The anatomy of a DQG certificate for cis-difluorodiazene (FNNF), (8e, 7o)

The model geometry is planar C2v, with these bond lengths in Å: N1–F1, N2–F2 1.36; N1–N2 1.21. Angle: F1–N1–N2 115°. Dihedral: F1–N1–N2–F2 0°. H is the Coulomb Hamiltonian of 8 electrons in the 7 natural orbitals of a ¹A₁ CASSCF/cc-pVDZ solution, with 12 inner orbitals (6 a₁, 1 a₂, 1 b₁, 4 b₂) kept full. This finite model is defined by its integrals in double precision, and its lower bounds say nothing about the continuum.

Orbitals (C2v labels; main atomic weights):
1 (b₂): mixed; N 2s 62%, N 2p 32%
2 (a₁): σ(N–F); F 2p 56%, N 2p 42%
3 (b₂): σ(N–F); F 2p 66%, N 2p 32%
4 (b₁): π(N1–N2); N 2p 97%
5 (a₂): π*(N1–N2); N 2p 96%
6 (a₁): σ*(N–F); N 2p 41%, F 2p 37%
7 (b₂): mixed; N 2p 60%, F 2p 26%

The determinant Φ with occupations |2222000⟩ lies at −307.5963 hartree. E is H's lowest singlet eigenvalue, in millihartree (mEh) from there, and −E will be called the correlation energy. Which spin and symmetry blocks of the D, Q and G conditions carry the lower bound, and which squares hold its slack?

Energy bounds are rounded outwards (lower ones down, upper ones up). The gaps and percentages that follow come from the printed numbers, except the channels' shares in Φ and Ψ, which are rounded to add up to 100%.

⟨H⟩ is linear in the one- and two-electron density matrices (the moments), so its minimum under conditions that every state obeys is a lower bound, here certified in interval arithmetic. The minimizing moments are called the optimum. With annihilators a, occupations n = a†a and their total N, ⟨B†B⟩ ≥ 0 for any linear combination B of monomials aa (D), a†a† (Q) or a†a (G). For aaa (T1) or a†aa (T2), the three-electron terms cancel in ⟨B†B + BB†⟩ ≥ 0. T2′ is ⟨B†B + CC†⟩ ≥ 0, where C is of type a†aa and B adds single annihilators to it. The moments are spin-invariant, and obey the sum rules ⟨X(N − 8)⟩ = ⟨XS_z⟩ = 0 for X = 1 or a†a. So the 8 electrons form 10 singlet and 18 triplet pairs, and the 6 holes 6 and 9. The singlet operators are P(p,q) = (a_p↑a_q↓ + a_q↑a_p↓)/√2, P(p,p) = a_p↑a_p↓ and C(p,q) = (a†_p↑a_q↑ + a†_p↓a_q↓)/√2, and the triplets are represented by R(p,q) = a_p↑a_q↑ and M(p,q) = a†_p↑a_q↓. Each condition thus splits into a singlet and a triplet channel, which are matrices with a row for each operator.

Full CI (139 ¹A₁ functions) gives a state Ψ with the leading weights |2222000⟩ 0.906, |2220200⟩ 0.041, |2112011⟩ 0.018, |2202020⟩ 0.0091, |2022020⟩ 0.0055, |1221110⟩ 0.0040 and occupations 1.987, 1.960, 1.952, 1.907, 0.100, 0.056, 0.038. Ψ proves E ≤ −127.860 and is numerically exact, so a lower bound's gap to that is its own slack. DQG gives E ≥ −138.36 in 0.05 s, a gap of 10.50 mEh, or 8.2% of the correlation energy.

The multipliers found write H − L = Σ w B†B, with L the bound and w ≥ 0 in mEh, up to the sum rules and the spin average. So in Φ the squares add up to −L = 138.36 mEh. These are the largest, with the leading terms of each normalized B (all such details are uncertified).
block | terms of B that annihilate Φ | its other terms | w | ⟨B†B⟩ in Φ | product
G singlet B₂ | 0.70 C(2,7) − 0.53 C(3,6) − 0.31 C(4,5) + … | −0.13 C(5,4) + 0.09 C(7,2) − 0.08 C(6,3) − 0.04 C(6,1) | 800 | 0.033 | 26.4
G singlet A₁ | 0.65 C(2,6) − 0.62 C(3,7) − 0.18 C(5,5) + … | −0.16 C(4,4) + 0.15 C(3,3) + 0.13 C(2,2) − 0.12 C(1,1) + 0.11 C(6,2) + … | 925 | 0.024 | 22.2
G singlet B₂ | 0.48 C(6,7) + 0.48 C(4,5) − 0.39 C(2,3) + … | 0.12 C(5,4) − 0.04 C(7,2) + 0.03 C(6,1) − 0.03 C(6,3) | 1228 | 0.017 | 20.9
G triplet B₂ | 0.71 M(2,7) − 0.64 M(3,6) − 0.24 M(1,6) + … | 0.13 M(6,3) − 0.09 M(7,2) + 0.05 M(5,4) | 592 | 0.025 | 14.8
That is 61% of the sum.

In Ψ they add up to the gap, and the bound would be exact if every B annihilated Ψ. These are the largest there.
block | terms of B that annihilate Φ | its other terms | w | ⟨B†B⟩ in Ψ | product
G singlet B₂ | 0.48 C(6,7) + 0.48 C(4,5) − 0.39 C(2,3) + … | 0.12 C(5,4) − 0.04 C(7,2) + 0.03 C(6,1) − 0.03 C(6,3) | 1228 | 0.0012 | 1.47
G singlet B₁ | 0.77 C(5,7) − 0.44 C(4,2) + 0.31 C(2,4) + … | −0.01 C(6,4) + … | 64.2 | 0.013 | 0.835
G singlet B₂ | 0.75 C(4,5) + 0.42 C(2,7) − 0.28 C(6,7) + … | 0.11 C(5,4) − 0.04 C(7,2) − 0.04 C(6,3) + 0.02 C(6,1) | 246 | 0.0028 | 0.689
G singlet B₂ | 0.70 C(2,7) − 0.53 C(3,6) − 0.31 C(4,5) + … | −0.13 C(5,4) + 0.09 C(7,2) − 0.08 C(6,3) − 0.04 C(6,1) | 800 | 0.00070 | 0.560
That is 34% of the sum.

Each channel's share of those two sums, over all its squares before rounding, and the bound without it:
channel | rows | in Φ | in Ψ | E ≥ without it | factor on the gap
D singlet | 28 | 6% | 6% | −140.68 | ×1.22
D triplet | 21 | < 1% | < 1% | −138.36 | ×1.00
Q singlet | 28 | 13% | 12% | −147.08 | ×1.83
Q triplet | 21 | < 1% | 13% | −141.50 | ×1.30
G singlet | 49 | 56% | 50% | −399 | ×25.8
G triplet | 49 | 25% | 19% | −147.09 | ×1.83

Without the G singlet, the optimum violates G, for example on orbitals 2, 3 [σ(N–F)], 4 [π(N1–N2)], 5 [π*(N1–N2)], 6 [σ*(N–F)] and 7 [mixed]. Take B₁ = a†₄↓a₅↓, B₂ = a†₇↓a₆↓ and B₃ = a†₂↑a₃↑.
rounded mean of | Ψ | optimum
B₁†B₁ = (1−n₄↓)n₅↓ = n₅↓ − n₄↓n₅↓ | 0.045 | 0.154
B₂†B₂ = n₆↓(1−n₇↓) = n₆↓ − n₆↓n₇↓ | 0.027 | 0.141
B₃†B₃ = (1−n₂↑)n₃↑ = n₃↑ − n₂↑n₃↑ | 0.020 | 0.070
B₁†B₂ = a†₅↓a₄↓a†₇↓a₆↓ = a†₅↓a†₇↓a₆↓a₄↓ | −0.001 | −0.177
B₁†B₃ = a†₅↓a₄↓a†₂↑a₃↑ = a†₂↑a†₅↓a₄↓a₃↑ | −0.001 | 0.085
B₂†B₃ = a†₆↓a₇↓a†₂↑a₃↑ = a†₂↑a†₆↓a₇↓a₃↑ | 0.011 | 0.133
For B = B₁ + B₂ − B₃, the last column gives ⟨B†B⟩ = 0.154 + 0.141 + 0.070 − 2×0.177 − 2×0.085 − 2×0.133 = −0.425, against 0.070 in Ψ.

Without the G triplet, the optimum violates G, for example on orbitals 4 [π(N1–N2)] and 5 [π*(N1–N2)]. Take B₁ = a†₅↑a₄↓ and B₂ = a†₄↑a₅↓.
rounded mean of | Ψ | optimum
B₁†B₁ = n₄↓(1−n₅↑) = n₄↓ − n₄↓n₅↑ | 0.947 | 0.936
B₂†B₂ = (1−n₄↑)n₅↓ = n₅↓ − n₄↑n₅↓ | 0.043 | 0.036
B₁†B₂ = a†₄↓a₅↑a†₄↑a₅↓ = −a†₄↑a†₄↓a₅↓a₅↑ | 0.200 | 0.205
In the last column the cross term's size exceeds the Cauchy–Schwarz limit √(0.936×0.036) = 0.184. For B = B₁ − 4B₂, ⟨B†B⟩ = 0.936 + 16×0.036 − 8×0.205 = −0.128, against 0.035 in Ψ.

Without the Q singlet, the optimum violates Q, for example on orbitals 1 [mixed], 4 [π(N1–N2)] and 5 [π*(N1–N2)]. Take B₁ = a†₅↑a†₅↓, B₂ = a†₄↑a†₄↓ and B₃ = a†₁↑a†₁↓.
rounded mean of | Ψ | optimum
B₁†B₁ = (1−n₅↑)(1−n₅↓) = 1 − n₅↑ − n₅↓ + n₅↑n₅↓ | 0.946 | 0.938
B₂†B₂ = (1−n₄↑)(1−n₄↓) = 1 − n₄↑ − n₄↓ + n₄↑n₄↓ | 0.043 | 0.034
B₃†B₃ = (1−n₁↑)(1−n₁↓) = 1 − n₁↑ − n₁↓ + n₁↑n₁↓ | 0.004 | 0.004
B₁†B₂ = a₅↓a₅↑a†₄↑a†₄↓ = a†₄↑a†₄↓a₅↓a₅↑ | −0.200 | −0.207
B₁†B₃ = a₅↓a₅↑a†₁↑a†₁↓ = a†₁↑a†₁↓a₅↓a₅↑ | −0.056 | −0.089
B₂†B₃ = a₄↓a₄↑a†₁↑a†₁↓ = a†₁↑a†₁↓a₄↓a₄↑ | 0.012 | −0.012
For B = B₁ + 3B₂ + 3B₃, the last column gives ⟨B†B⟩ = 0.938 + 9×0.034 + 9×0.004 − 6×0.207 − 6×0.089 − 18×0.012 = −0.712, against 0.049 in Ψ.

Without the Q triplet, the optimum violates Q, for example on orbitals 2, 3 [σ(N–F)], 6 [σ*(N–F)] and 7 [mixed]. Take B₁ = a†₃↑a†₆↑ and B₂ = a†₂↑a†₇↑.
rounded mean of | Ψ | optimum
B₁†B₁ = (1−n₃↑)(1−n₆↑) = 1 − n₃↑ − n₆↑ + n₃↑n₆↑ | 0.0101 | 0.0082
B₂†B₂ = (1−n₂↑)(1−n₇↑) = 1 − n₂↑ − n₇↑ + n₂↑n₇↑ | 0.0116 | 0.0079
B₁†B₂ = a₆↑a₃↑a†₂↑a†₇↑ = a†₂↑a†₇↑a₆↑a₃↑ | 0.0105 | 0.0104
In the last column the cross term's size exceeds the Cauchy–Schwarz limit √(0.0082×0.0079) = 0.0080. For B = B₁ − B₂, ⟨B†B⟩ = 0.0082 + 0.0079 − 2×0.0104 = −0.0047, against 0.0007 in Ψ.

Without the D singlet, the optimum violates D, for example on orbitals 4 [π(N1–N2)], 5 [π*(N1–N2)] and 6 [σ*(N–F)]. Take B₁ = a₄↓a₄↑, B₂ = a₅↓a₅↑ and B₃ = a₆↓a₆↑.
rounded mean of | Ψ | optimum
B₁†B₁ = n₄↑n₄↓ | 0.950 | 0.946
B₂†B₂ = n₅↑n₅↓ | 0.046 | 0.049
B₃†B₃ = n₆↑n₆↓ | 0.016 | 0.019
B₁†B₂ = a†₄↑a†₄↓a₅↓a₅↑ | −0.200 | −0.203
B₁†B₃ = a†₄↑a†₄↓a₆↓a₆↑ | −0.009 | −0.033
B₂†B₃ = a†₅↑a†₅↓a₆↓a₆↑ | 0.004 | −0.017
For B = B₁ + 4B₂ + 3B₃, the last column gives ⟨B†B⟩ = 0.946 + 16×0.049 + 9×0.019 − 8×0.203 − 6×0.033 − 24×0.017 = −0.329, against 0.272 in Ψ.

Dropping a single symmetry block of G gives these lower bounds, and factors on the gap.
symmetry | rows | singlet | triplet
A₁ | 15 | −173.0 (×4.30) | −140.75 (×1.23)
A₂ | 10 | −138.55 (×1.02) | −138.36 (×1.00)
B₁ | 10 | −140.15 (×1.17) | −138.60 (×1.02)
B₂ | 14 | −378 (×23.8) | −144.20 (×1.56)

Adding three-index channels to DQG, one at a time:
added | rows | E ≥ | gap closed | seconds
T1 doublet | 112 | −132.21 | 59% | 0.1
T1 quartet | 35 | −137.56 | 7.6% | 0.06
T2′ doublet | 350 | −128.205 | 97% | 0.4
T2′ quartet | 147 | −131.65 | 64% | 0.1
all four | 644 | −128.201 | 97% | 0.5